Order of two Bloch levels at Γ in a base-centred orthorhombic lattice with space group Ama2

A particle in the infinite continuum has H = −∇² + V, with

V = 0.5 C₁ + 0.4 C₂ − 0.5 C₃ + 0.8 C₄
C₁ = cos y cos z
C₂ = cos y sin z
C₃ = cos 2z
C₄ = sin x sin y cos z

The coordinates are the phases bᵢ·r of the conventional cell's reciprocal basis, so ∇² = ∂x² + 1.5∂y² + 0.5∂z², with energies in units of ħ²b₁²/2m. Reciprocal vectors G = (h, j, l) have integer entries with j + l even, and |G|² = h² + 1.5j² + 0.5l².

At Bloch vector k = (0, 0, 0), sector A is even under (x, y, z) → (−x, −y, z), and odd under (x + π, −y, z). Sector B is even under (−x + π, y, z), and odd under (−x, −y, z). Bound their lowest levels, E_A and E_B, and Δ = E_B − E_A.

Bounds are rounded outwards (lower ones down, upper ones up). Percentages and bounds on Δ come from the printed numbers.

Term by term V ≥ −(0.5×1 + 0.4×1 + 0.5×1 + 0.8×1) = −2.2, and subdividing the cell proves V ≥ v = −1.46.

Sector A has symmetrized waves of kinetic energy 1, 3, 3, …, of which nine are needed.

function | kinetic energy t | mean square
f₁ = cos x | 1 | 1/2
f₂ = cos x cos y cos z | 3 | 1/8
f₃ = cos x cos y sin z | 3 | 1/8
f₄ = cos x cos 2z | 3 | 1/4
f₅ = sin 2x sin y cos z | 6 | 1/8
f₆ = cos x cos y cos 3z | 7 | 1/8
f₇ = cos x cos y sin 3z | 7 | 1/8
f₈ = cos x cos 4z | 9 | 1/4
f₉ = sin 2x sin y cos 3z | 10 | 1/8

C₁f₁ = f₂
C₂f₁ = f₃
C₃f₁ = f₄
C₄f₁ = (1/2) f₅
Vf₁ = 0.5 f₂ + 0.4 f₃ − 0.5 f₄ + 0.4 f₅
C₁f₄ = (1/2) f₂ + (1/2) f₆
C₂f₄ = −(1/2) f₃ + (1/2) f₇
C₃f₄ = (1/2) f₁ + (1/2) f₈
C₄f₄ = (1/4) f₅ + (1/4) f₉
Vf₄ = −0.25 f₁ + 0.25 f₂ − 0.2 f₃ + 0.2 f₅ + 0.25 f₆ + 0.2 f₇ − 0.25 f₈ + 0.2 f₉

So f₁ has energy θ = 1, and squared couplings (after normalization) w₂ = 0.5²/4 = 0.0625, w₃ = 0.4²/4 = 0.04, w₄ = 0.5²/2 = 0.125 and w₅ = 0.4²/4 = 0.04. Orthogonal to f₁ and f₄, H ≥ t + v ≥ 3 − 1.46 = 1.54. So E = 0.784 is a lower bound if the Schur complement of H − E on f₁ and f₄ is nonnegative. Each other function lowers that by at most the product of its couplings over t + v − E, which leaves 1/2 × [[a, b], [b, c]], with
a = 0.216 − 0.1025/0.756 − 0.04/3.756 ≥ 0.0697
c = 1.108 − 0.025625/0.756 − 0.01/3.756 − 0.025625/4.756 − 0.03125/6.756 − 0.01/7.756 ≥ 1.0601
|b| = |−0.25 − 0.01125/0.756 − 0.02/3.756| ≤ 0.2703
As a > 0 and ac ≥ b², E_A ≥ 0.784. From above, f₁ + u f₄ has energy (1 − 0.5 u + 1.5 u²)/(1 + 0.5 u²), and u = 0.24 gives E_A ≤ 0.940.

Sector B starts at t = 1, 2, 2, …, of which twelve are needed.

function | t | mean square
g₁ = sin x | 1 | 1/2
g₂ = sin y cos z | 2 | 1/4
g₃ = sin x cos y sin z | 3 | 1/8
g₄ = sin x cos y cos z | 3 | 1/8
g₅ = sin x cos 2z | 3 | 1/4
g₆ = cos 2x sin y cos z | 6 | 1/8
g₇ = sin 2y | 6 | 1/2
g₈ = sin y cos 3z | 6 | 1/4
g₉ = sin x cos 2y | 7 | 1/4
g₁₀ = sin 2y sin 2z | 8 | 1/4
g₁₁ = sin 2y cos 2z | 8 | 1/4
g₁₂ = sin x cos 2y cos 2z | 9 | 1/8

C₁g₁ = g₄
C₂g₁ = g₃
C₃g₁ = g₅
C₄g₁ = (1/2) g₂ − (1/2) g₆
Vg₁ = 0.4 g₂ + 0.4 g₃ + 0.5 g₄ − 0.5 g₅ − 0.4 g₆
C₁g₂ = (1/4) g₇ + (1/4) g₁₁
C₂g₂ = (1/4) g₁₀
C₃g₂ = (1/2) g₂ + (1/2) g₈
C₄g₂ = (1/4) g₁ + (1/4) g₅ − (1/4) g₉ − (1/4) g₁₂
Vg₂ = 0.2 g₁ − 0.25 g₂ + 0.2 g₅ + 0.125 g₇ − 0.25 g₈ − 0.2 g₉ + 0.1 g₁₀ + 0.125 g₁₁ − 0.2 g₁₂

Here θ = 1, and w₂ = 0.4²/2 = 0.08, w₃ = 0.4²/4 = 0.04, w₄ = 0.5²/4 = 0.0625, w₅ = 0.5²/2 = 0.125 and w₆ = 0.4²/4 = 0.04. Keeping g₁ and g₂, with E = 0.539 below 2 − 1.46:
a = 0.461 − 0.2275/1.001 − 0.04/4.001 ≥ 0.2237
c = 0.6055 − 0.02/1.001 − 0.046875/4.001 − 0.02/5.001 − 0.0128125/6.001 − 0.01/7.001 ≥ 0.5662
|b| = |0.2 + 0.05/1.001| ≤ 0.25
As a > 0 and ac ≥ b², E_B ≥ 0.539. From above, g₁ + u g₂ has energy (1 + 0.4 u + 0.875 u²)/(1 + 0.5 u²), and u = −0.47 gives E_B ≤ 0.906.

So far −0.401 ≤ Δ ≤ 0.122, which leaves the order open. Now let P project on a sector's n functions of least kinetic energy, listed above or not. Ritz's upper bound ignores the rest. Schur's lower bound keeps the couplings to them, but lowers V to −1.46 among them. Aronszajn's lowers W = V + 1.46 ≥ 0 to WP(PWP)⁻¹PW, and also bounds the second level, which Temple's inequality needs.

sector | n | Ritz (upper) | Schur | Aronszajn | Temple | (upper − best lower)/splitting | time
A | 1 | 1.00 | 0.71 | 0.75 | 0.50 | 240% | 3 ms
A | 5 | 0.886 | 0.869 | 0.870 | 0.851 | 15% | 4 ms
A | 15 | 0.87384 | 0.87347 | 0.87348 | 0.87219 | 0.35% | 4 ms
A | 33 | 0.8735276 | 0.8735247 | 0.8735247 | 0.8735032 | 0.0028% | 6 ms
A | 80 | 0.87352498 | 0.87352497 | 0.87352497 | 0.87352495 | 9.6×10⁻⁶% | 14 ms
B | 1 | 1.00 | 0.35 | 0.42 | no bound | 558% | 4 ms
B | 3 | 0.91 | 0.61 | 0.66 | 0.39 | 240% | 4 ms
B | 7 | 0.786 | 0.765 | 0.766 | 0.704 | 19% | 4 ms
B | 17 | 0.7705 | 0.7694 | 0.7694 | 0.7628 | 1.1% | 5 ms
B | 46 | 0.7695745 | 0.7695710 | 0.7695710 | 0.7695232 | 0.0034% | 8 ms
B | 104 | 0.76957131 | 0.76957130 | 0.76957130 | 0.76957126 | 9.6×10⁻⁶% | 20 ms

Hence −0.10395368 ≤ Δ ≤ −0.10395366, and B is lower. Among all the levels at this k (uncertified), E_A is band 3 and E_B is band 2.

First-order perturbation theory gives Δ = 0, missing the splitting. Second order gives 1 − 0.2275/2 − 0.04/5 ≈ 0.87825 for A, which is provably too high, by about 4.5% of |Δ|. For B it gives 1 − 0.08/1 − 0.2275/2 − 0.04/5 ≈ 0.79825, which is provably too high, by about 28% of |Δ|.

Against E_A ≈ 0.8735250, at n = 15 the Ritz value, 0.8738389, is 0.0003139 too high and the Schur bound, 0.8734768, is 0.0000482 too low. The omitted part of the state has mean kinetic energy 10.4 and mean potential −0.3 (uncertified), where the bound assumes −1.46. Giving every omitted function the least of their kinetic energies, 10, makes the Schur bound 0.8734538, which multiplies its error by 1.5. Using the floor −2.2 instead makes the Schur bound 0.8734399, which multiplies its error by 1.8.